Whole electrons as constraints: doublet Mg₂⁻ as its bond stretches, (5e, 8o)

The bond length is set to r = 3.14, 6.3, 7.8 and 10 Å. At each point H is the Coulomb Hamiltonian of 5 electrons in the 8 active orbitals of a ²B₃u CASSCF/cc-pVDZ solution, with 10 inner orbitals (3 ag, 1 b₂g, 1 b₃g, 3 b₁u, 1 b₂u, 1 b₃u) kept full. This finite model is defined by its integrals in double precision, and its lower bounds say nothing about the continuum.

The active orbitals are rotated to diagonalize their Löwdin population on one side of the bond, A (Mg1), assigned to A if that exceeds ½, and made natural within each side. At 10 Å, A has orbitals 1, 2, 3 and 4 of these (D2h labels; each is a mixture of the two symmetries shown):
1 (ag/b₁u): Mg1 3sσ
2 (b₂g/b₃u): Mg1 3pπ
3 (b₃g/b₂u): Mg1 3pπ
4 (ag/b₁u): Mg1 3pσ
5 (ag/b₁u): Mg2 3sσ
6 (b₂g/b₃u): Mg2 3pπ
7 (b₃g/b₂u): Mg2 3pπ
8 (ag/b₁u): Mg2 3pσ

E(r) is H's lowest doublet eigenvalue, in millihartree (mEh) from −399.245 hartree, and the stretching energy is E(10 Å) − E(3.14 Å). Do the density-matrix lower bounds share out fractions of an electron, and what does it buy to forbid that?

Energy bounds are rounded outwards (lower ones down, upper ones up). The gaps and percentages that follow come from the printed numbers.

⟨H⟩ is linear in the one- and two-electron density matrices (the moments), so its minimum under conditions that every state obeys is a lower bound, here certified in interval arithmetic. The minimizing moments are called the optimum. With annihilators a, occupations n = a†a and their total N, ⟨B†B⟩ ≥ 0 for any linear combination B of monomials aa (D), a†a† (Q) or a†a (G). For aaa (T1) or a†aa (T2), the three-electron terms cancel in ⟨B†B + BB†⟩ ≥ 0. T2′ is ⟨B†B + CC†⟩ ≥ 0, where C is of type a†aa and B adds single annihilators to it. The moments are averaged over the doublet (Ψ's below, too), and obey the sum rules ⟨S²⟩ = 3/4 and ⟨X(N − 5)⟩ = 0 for X = 1 or a†a.

A count K, meaning a sum of occupations with integer coefficients, has integer eigenvalues, so ⟨(K − j)(K − j − 1)⟩ ≥ 0 for every whole j. This cut is linear in the moments. It says that if ⟨K⟩ has the fractional part f, then K's variance is at least f(1 − f), where G only asks for 0.

Full CI gives a numerically exact trial state Ψ, and a stretching energy of 21.379 mEh. Each lower bound below is followed by its gap to the trial energy, as a share of that. N_A counts the active electrons on A, and is listed by its mean and variance (rounded and uncertified). A ! marks a variance that no state could have.
r | E ≤ | N_A in Ψ | E ≥ by DQG | its N_A | E ≥ by DQG+T1+T2′ | its N_A
3.14 Å | 0.122 | 2.500, 0.466 | −18.51 (87%) | 2.500, 0.356 | −1.598 (8.0%) | 2.500, 0.441
6.3 Å | 16.241 | 2.500, 0.252 | 0.14 (75%) | 2.500, 0.114 ! | 11.86 (20%) | 2.500, 0.128 !
7.8 Å | 19.930 | 2.500, 0.250 | 1.78 (85%) | 2.500, 0.086 ! | 12.76 (34%) | 2.500, 0.098 !
10 Å | 21.501 | 2.500, 0.250 | 0.5 (98%) | 2.500, 0.068 ! | 11.62 (46%) | 2.500, 0.083 !
So at 10 Å, DQG and DQG+T1+T2′ share the charge between the sides as no state or mixture of states could.

At 10 Å, Ψ has the leading weights |21002000⟩ 0.439, |20002100⟩ 0.439, |00202100⟩ 0.013, |21000020⟩ 0.013 (digits are occupations), and the mean occupations 1.87, 0.52, 0.06, 0.06, 1.87, 0.52, 0.06, 0.06. The DQG optimum has 1.81, 0.54, 0.08, 0.07, 1.81, 0.54, 0.08, 0.07. A search over coefficients 0 and ±1 now adds, at first one at a time, cuts that are violated by over 0.001 (n with no arrow counts both spins). Each line describes the optimum under the cuts above it, only the first few are shown, and a sum marked ≈ was taken before rounding. From DQG, each line's cut is the best of up to six tried, except an opening one for N_A.

From DQG, where E ≥ 0.5:
K = N_A = n₁ + n₂ + n₃ + n₄ has the mean 1.814 + 0.535 + 0.076 + 0.074 ≈ 2.500 and, from its terms' variances and covariances, the variance 0.332 + 0.281 + 0.142 + 0.140 + 2(−0.118 − 0.128 − 0.129 − 0.030 − 0.016 + 0.008) ≈ 0.068, below 0.500×0.500 = 0.250 (in Ψ, 2.500 and 0.250). Imposing ⟨(K − 2)(K − 3)⟩ ≥ 0 gives E ≥ 14.29, with 66% of the gap closed.
K = n₁↑ + n₂↓ + n₆↓ − n₁↓ has the mean 0.502 and the variance 0.212, below 0.502×0.498 = 0.250 (in Ψ, 0.516 and 0.266). Imposing ⟨K(K − 1)⟩ ≥ 0 gives E ≥ 14.64, with 67% of the gap closed so far.
K = n₁↑ + n₂↓ + n₅↑ + n₆↓ − n₁↓ − n₅↓ has the mean 0.500 and the variance 0.201, below 0.500×0.500 = 0.250 (in Ψ, 0.516 and 0.266). Imposing ⟨K(K − 1)⟩ ≥ 0 gives E ≥ 15.31, with 71% of the gap closed so far.
K = n₁↑ + n₂↓ + n₃↑ + n₄↑ + n₆↑ has the mean 1.502 and the variance 0.227, below 0.502×0.498 = 0.250 (in Ψ, 1.508 and 0.258). Imposing ⟨(K − 1)(K − 2)⟩ ≥ 0 gives E ≥ 15.55, with 72% of the gap closed so far.
K = n₂↑ + n₅↑ + n₆↓ + n₇↑ + n₈↑ has the mean 1.505 and the variance 0.230, below 0.505×0.495 = 0.250 (in Ψ, 1.508 and 0.258). Imposing ⟨(K − 1)(K − 2)⟩ ≥ 0 gives E ≥ 15.70, with 72% of the gap closed so far.

From DQG+T1+T2′, where E ≥ 11.62:
K = N_A = n₁ + n₂ + n₃ + n₄ has the mean 2.500 and the variance 0.083, below 0.500×0.500 = 0.250 (in Ψ, 2.500 and 0.250). Imposing ⟨(K − 2)(K − 3)⟩ ≥ 0 gives E ≥ 21.481, with 99.8% of the gap closed.

At 6.3 Å, the orbitals are 1 [Mg1 3sσ, ag/b₁u], 2 [Mg1 3pπ, b₂g/b₃u], 3 [Mg1 3pσ, ag/b₁u], 4 [Mg1 3pπ, b₃g/b₂u], 5 [Mg2 3sσ, ag/b₁u], 6 [Mg2 3pπ, b₂g/b₃u], 7 [Mg2 3pσ, ag/b₁u] and 8 [Mg2 3pπ, b₃g/b₂u], with the first 4 on A. Ψ has the leading weights |21002000⟩ 0.436, |20002100⟩ 0.436, |00022100⟩ 0.013, |21000002⟩ 0.013, and the mean occupations 1.87, 0.52, 0.06, 0.06, 1.87, 0.52, 0.06, 0.06. The DQG optimum has 1.81, 0.53, 0.09, 0.07, 1.81, 0.53, 0.09, 0.07.

From DQG, where E ≥ 0.14:
K = N_A = n₁ + n₂ + n₃ + n₄ has the mean 1.809 + 0.532 + 0.085 + 0.073 ≈ 2.500 and, from its terms' variances and covariances, the variance 0.335 + 0.283 + 0.146 + 0.138 + 2(−0.118 − 0.130 − 0.129 − 0.016 − 0.002 + 0.001) ≈ 0.114, below 0.500×0.500 = 0.250 (in Ψ, 2.500 and 0.252). Imposing ⟨(K − 2)(K − 3)⟩ ≥ 0 gives E ≥ 7.43, with 45% of the gap closed.
K = n₁↑ + n₂↓ + n₃↑ + n₄↑ + n₅↑ + n₆↓ − n₅↓ has the mean 1.502 and the variance 0.212, below 0.502×0.498 = 0.250 (in Ψ, 1.508 and 0.262). Imposing ⟨(K − 1)(K − 2)⟩ ≥ 0 gives E ≥ 7.82, with 48% of the gap closed so far.
K = n₁↑ + n₂↓ + n₃↑ + n₄↑ + n₆↑ has the mean 1.505 and the variance 0.228, below 0.505×0.495 = 0.250 (in Ψ, 1.508 and 0.260). Imposing ⟨(K − 1)(K − 2)⟩ ≥ 0 gives E ≥ 7.99, with 49% of the gap closed so far.
K = n₁↑ + n₂↓ + n₆↓ + n₈↑ − n₁↓ − n₈↓ has the mean 0.507 and the variance 0.218, below 0.507×0.493 = 0.250 (in Ψ, 0.516 and 0.269). Imposing ⟨K(K − 1)⟩ ≥ 0 gives E ≥ 8.10, with 49% of the gap closed so far.
K = n₂↑ + n₅↑ + n₆↓ + n₇↑ + n₈↑ has the mean 1.502 and the variance 0.231, below 0.502×0.498 = 0.250 (in Ψ, 1.508 and 0.260). Imposing ⟨(K − 1)(K − 2)⟩ ≥ 0 gives E ≥ 8.26, with 50% of the gap closed so far.

From DQG+T1+T2′, where E ≥ 11.86:
K = N_A = n₁ + n₂ + n₃ + n₄ has the mean 2.500 and the variance 0.128, below 0.500×0.500 = 0.250 (in Ψ, 2.500 and 0.252). Imposing ⟨(K − 2)(K − 3)⟩ ≥ 0 gives E ≥ 15.836, with 91% of the gap closed.

The lower bounds after up to 83 such cuts each (at most 12 a round), with the share of each gap that the cut for N_A alone closes, and that all of them close (– if the search found none violated by over 0.001, or there was no gap):
r | DQG and cuts | N_A alone | all cuts | DQG+T1+T2′ and cuts | N_A alone | all cuts
3.14 Å | −18.51 (87%) | – | – | −1.598 (8.0%) | – | –
6.3 Å | 8.46 (36%) | 45% (E ≥ 7.43) | 52% | 15.836 (1.9%) | 91% (E ≥ 15.836) | 91%
7.8 Å | 14.17 (27%) | 58% (E ≥ 12.32) | 68% | 19.863 (0.31%) | 99.1% (E ≥ 19.863) | 99.1%
10 Å | 16.39 (24%) | 66% (E ≥ 14.29) | 76% | 21.481 (0.094%) | 99.8% (E ≥ 21.481) | 99.8%

At 10 Å, DQG with cuts (16 s, the whole search included) is tighter than DQG+T1+T2′ without (3.9 s). In this orbital space the stretching energy is at least 0.5 − 0.122 = 0.378 mEh by DQG, and at least 21.481 − 0.122 = 21.359 by DQG+T1+T2′ and cuts.